Quantum bond vibrations in [4]radialene, C₈H₈

In a Su–Schrieffer–Heeger model without Coulomb terms, 8 π electrons in all, each of spin ½, move on 8 carbon atoms, bonded along 1–2–3–4, 2–7–8, 3–5–6, 5–7. The one-electron matrix h has −t on each of the 8 bonds, and each t is the coordinate of its own untruncated oscillator, with the potential (t − 1)²/κ and the quantum ω. In units of an unstrained bond's hopping, κ = 0.8 and ω = 0.1. Enclose the ground energy E, counted from the free oscillators' zero-point energy.

Bounds are rounded outwards (lower ones down, upper ones up), and both terms of a bond's energy are rounded so as to lower it. The tables' gaps come from the printed numbers.

At t = 1, det(x + h) = (x − 1)²(x + 1)²(x² − 2x − 1)(x² + 2x − 1). The occupied Hückel levels are −2.414, −1.000, −1.000, −0.414, which before rounding give −9.657. A Lewis structure that doubles 1–2, 3–4, 5–6, 7–8, at t = 1.8, gives E ≤ −4·2.8 = −11.2.

At any geometry the electrons' energy is at least −tr|X|, with X = h − μ, and tr|X| ≤ tr(A + XA⁻¹X)/2 for every matrix A > 0. That is quadratic in the t's, so H lies above a set of softened harmonic oscillators. For μ = 0 and a diagonal A, each atom adds −A/2. A bond gains −ct², with c the mean of 1/A on its two atoms, and its ground energy is −c/(1 − κc) + (ω/2)(√(1 − κc) − 1).
A = 2.2, as in McClelland's bound, gives E ≥ −8·1.1 − 8(0.7143 + 0.0102) = −14.596. Better, take A = 1.7 on the four atoms with one bond and 2.6 on the four atoms with three bonds:
four bonds of type 1–3: c = 215/442, 1 − κc = 135/221, energy −0.7963 − 0.011
four bonds of type 3–3: c = 5/13, 1 − κc = 9/13, energy −0.5556 − 0.0084
So E ≥ −(4·1.7 + 4·2.6)/2 − 4·0.8073 − 4·0.564 = −14.0852.

From above, relaxing the bonds to t = 1 + κp, with p the bond order, moves the levels to −3.35, −1.73, −1.73, −0.89, at an elastic cost of 2.902. From the unrounded levels, that determinant gives E ≤ −12.481, and mixing in states with one phonon and one electron–hole pair gives E ≤ −12.503 (20 ms). The unrounded levels' HOMO–LUMO gap goes from 0.828 to 1.776. The tables give upper minus lower bound relative to the upper bound's gain over Hückel, here 2.846. The choice A = |X|, with μ at the Fermi level, makes the inequality exact at one geometry. At the relaxed one its diagonal is 1.56, 2.28, 2.28, 1.56, 2.28, 1.56, 2.28, 1.56. The first two rows are worked above, and each later bound is a separate certificate with a full matrix A.
A | E ≥ | gap
a number | −14.596 | 74%
by number of bonds | −14.0852 | 56%
|X| with every t ≈ 1.48 | −13.655 | 40%
|X| at the relaxed geometry | −12.592 | 3.1%
optimized (7 ms) | −12.592 | 3.1%

At the relaxed geometry the comparison potential touches the true one and is convex, so for classical nuclei that geometry is the global minimum (to 10⁻⁶ in energy). The optimized A leaves frequencies of 0.64, 0.66, 0.66, 0.70, 0.74, 0.80, 0.80, 0.84 times ω. Against the determinant it loses 0.111, 0.66% of that in the potential's minimum and 99.34% in zero-point energy, while the phonon admixture gains 0.022. Uncertified:
bonds | Hückel p | relaxed t | mean t in the lower bound
1–2, 3–4, 5–6, 7–8 | 0.85 | 1.73 | 1.72
2–3, 2–7, 3–5, 5–7 | 0.35 | 1.23 | 1.23

one change | range of relaxed t | E ≥, relaxed A | E ≥, optimized A | E ≤ | gap
ω = 0.03 | as above | −12.515 | −12.515 | −12.488 | 0.95%
ω = 0.3 | as above | −12.812 | −12.806 | −12.542 | 9.2%
ω = 0.5 | as above | −13.032 | −13.015 | −12.577 | 15%
ω = 1 | as above | −13.582 | −13.518 | −12.650 | 29%
κ = 0.1 | 1.03 to 1.09 | −10.020 | −10.020 | −10.004 | 4.6%
κ = 0.2 | 1.07 to 1.17 | −10.384 | −10.383 | −10.354 | 4.2%
κ = 0.3 | 1.10 to 1.26 | −10.749 | −10.748 | −10.706 | 4.0%
κ = 1.2 | 1.32 to 2.11 | −14.089 | −14.088 | −13.973 | 2.7%
κ = 1.5 | 1.37 to 2.40 | −15.222 | −15.221 | −15.091 | 2.4%